Heat-bath dynamics of binary sequences without 1010

Each site of an infinite chain holds 0 or 1. There may be no string 1010. All allowed configurations have equal weight. At rate 1 each site is redrawn given all the others. Bound the generator's gap Δ in equilibrium.

All bounds are rounded outwards (lower ones down, upper ones up). The percentage width comes from the printed bounds, as does the percentage after “at least”, which is rounded down.

Minus the generator is H = Σhᵢ, with projectors hᵢ = 1 − (conditional average over site i). In each context, with a dot for that site, the odds of 0:1 are
1:1 in 000·000 000·001 000·011 000·100 000·101 000·110 000·111 001·000 001·001 001·011 001·110 001·111 010·100 010·101 010·110 010·111 and 21 more
Elsewhere its value is forced.
The moves connect all fillings of 3 or more sites, so only constants are invariant.

On 2 free sites (in parentheses) between fixed ones, the nonzero blocks of H are
000(00,01,10,11)000 (and 15 more with this spectrum): [[2,−1,−1,0], [−1,2,0,−1], [−1,0,2,−1], [0,−1,−1,2]]/2, eigenvalues 0, 1 (×2), 2
000(00,10)010 (and 9 more with this spectrum): [[1,−1], [−1,1]]/2, eigenvalues 0, 1
000(00,01,11)100 (and 32 more with this spectrum): [[1,−1,0], [−1,2,−1], [0,−1,1]]/2, eigenvalues 0, 1/2, 3/2

On 3 free sites, the slowest blocks of H are
000(000,001,011,100,101,111)100 (and 19 more with this spectrum): [[2,−1,0,−1,0,0], [−1,3,−1,0,−1,0], [0,−1,2,0,0,−1], [−1,0,0,2,−1,0], [0,−1,0,−1,3,−1], [0,0,−1,0,−1,2]]/2, eigenvalues 0, 1/2, 1, 3/2 (×2), 5/2
001(000,001,011,100,110,111)000 (and 8 more with this spectrum): [[2,−1,0,−1,0,0], [−1,2,−1,0,0,0], [0,−1,2,0,0,−1], [−1,0,0,2,−1,0], [0,0,0,−1,2,−1], [0,0,−1,0,−1,2]]/2, eigenvalues 0, 1/2 (×2), 3/2 (×2), 2
001(000,100,110)010 (and 9 more with this spectrum): [[1,−1,0], [−1,2,−1], [0,−1,1]]/2, eigenvalues 0, 1/2, 3/2
010(000,001,011,111)100 (and 3 more with this spectrum): [[1,−1,0,0], [−1,2,−1,0], [0,−1,2,−1], [0,0,−1,1]]/2, characteristic polynomial x(x − 1)(2x² − 4x + 1), eigenvalues 0, (2 − √2)/2, 1, (2 + √2)/2

The transfer matrix on 000, 001, 010, 011, 100, 101, 110, 111 is [[1,1,0,0,0,0,0,0], [0,0,1,1,0,0,0,0], [0,0,0,0,1,1,0,0], [0,0,0,0,0,0,1,1], [1,1,0,0,0,0,0,0], [0,0,0,1,0,0,0,0], [0,0,0,0,1,1,0,0], [0,0,0,0,0,0,1,1]]. From x⁴(x⁴ − 2x³ + x² − 2x + 1) = 0 its top eigenvalue is 1.883, with left vector (1, 1, 0.5310, 1, 0.8832, 0.8832, 1.132, 1.132) and right (1, 0.8832, 0.7800, 0.8832, 1, 0.4690, 0.7800, 0.8832). Unrounded, these give P(0000) = 0.083, P(0001) = 0.074, P(0010) = 0.065, P(0011) = 0.074, P(0100) = 0.044, P(0101) = 0.021, P(0110) = 0.065, P(0111) = 0.074, P(1000) = 0.074, P(1001) = 0.065, P(1011) = 0.065, P(1100) = 0.095, P(1101) = 0.044, P(1110) = 0.074, P(1111) = 0.083.

Upper bounds. A test function Σₓe^(ikx)uₓ gives Δ ≤ f/S, its Dirichlet form over its variance, per site. Below, [w] is 1 where the string w occurs and 0 elsewhere. For u = [0] at k = π/2, f sums probability × rate × |change|² over one direction of each move that contributes: 0(1→0) 0.204 × 1/2 × 1; 001(1→0)0 0.0346 × 1/2 × 1; 001(1→0)11 0.0208 × 1/2 × 1; 11(1→0)0 0.0737 × 1/2 × 1; 11(1→0)11 0.0443 × 1/2 × 1. S is the Fourier sum of the covariances at all distances, and both come from unrounded values. The best few distinct bounds from each length of string, with k the best multiple of π/2 or π/3 for each u:
u | mean | covariance at distance 0, 1, … | k | S | f | Δ ≤
[0] | 0.500 | 0.250, 0.0460, −0.0277 | π/2 | 0.330 | 0.189 | 0.573
[00] | 0.296 | 0.208, 0.0696, −0.00417 | 0 | 0.3524 | 0.2538 | 0.721
[10] | 0.204 | 0.162, −0.0416, −0.0416 | π/2 | 0.25922 | 0.17342 | 0.670
[000] | 0.157 | 0.132, 0.0588, 0.0196 | 0 | 0.291 | 0.315 | 1.09
[100] | 0.139 | 0.120, −0.0193, −0.0193 | π/2 | 0.1649 | 0.1457 | 0.884
[1100] | 0.0945 | 0.0856, −0.00893, −0.00893, −0.00893 | π/3 | 0.103 | 0.107 | 1.04
Optimizing u on 4, 5, 6, 7, 9 sites (7, 13, 25, 47, 166 parameters, 0.3 s) gives Δ ≤ 0.513, 0.508, 0.505, 0.505, 0.504 at k = 25π/48.

Lower bounds. Let εₘ be the least nonzero level of m consecutive terms with the worst fixed boundary. Terms more than 3 apart commute, so their products are ≥ 0, and ‖h‖ ≤ 1. Squaring the block and adding its translates, as Knabe did, then gives Δ ≥ (mεₘ − 3²)/(m − 3), which no length below makes positive. More flexibly, a semidefinite program makes Σᵢⱼhᵢhⱼ/(m − |i − j|) − γΣhᵢ/m + Y⊗1 − 1⊗Y ≥ 0 on the block, where Y acts on the excited states of m − 1 terms, within each class of strings that they connect. Over all translates Y cancels and only distant products are missing, so H² ≥ γH and Δ ≥ γ.
m | largest matrix | εₘ ≥ | that boundary | unknowns in Y | γ | seconds
4 | 15 | 0.3977 | 001…100 | 878 | 0.418 | 0.6
5 | 28 | 0.3977 | 010…010 | 3399 | 0.480 | 8
6 | 53 | 0.4167 | 010…100 | – | not run | 0.05
7 | 100 | 0.4441 | 001…100 | – | not run | 0.1
8 | 188 | 0.4441 | 010…010 | – | not run | 0.9

What mattered at m = 4. Each version of that inequality is limited by a worst block state (uncertified), whose products at distance 0, 1, … add up to about the best γ, in units of its energy.
version | % of its energy in the leading contexts | products by distance | γ
Y = 0 | 011·000: 17, 011·110: 17, 100·001: 17, 111·001: 17, the rest: 33 (100% in all before rounding) | 1.000, ≈0, −1.000, ≈0 | none
full | 111·000: 8, 001·000: 6, 111·011: 6, 001·110: 6, the rest: 74 | 1.000, −0.014, −0.420, −0.147 | 0.418

So 0.480 ≤ Δ ≤ 0.504, a width of 4.8% of the upper bound. The level ε₈ ≤ 0.4442, with 18, 23, 3, 6, 6, 3, 23, 18% of its energy on successive terms (averaged over its degenerate states), lies at least 7.4% below Δ: the ends put it inside the bulk gap.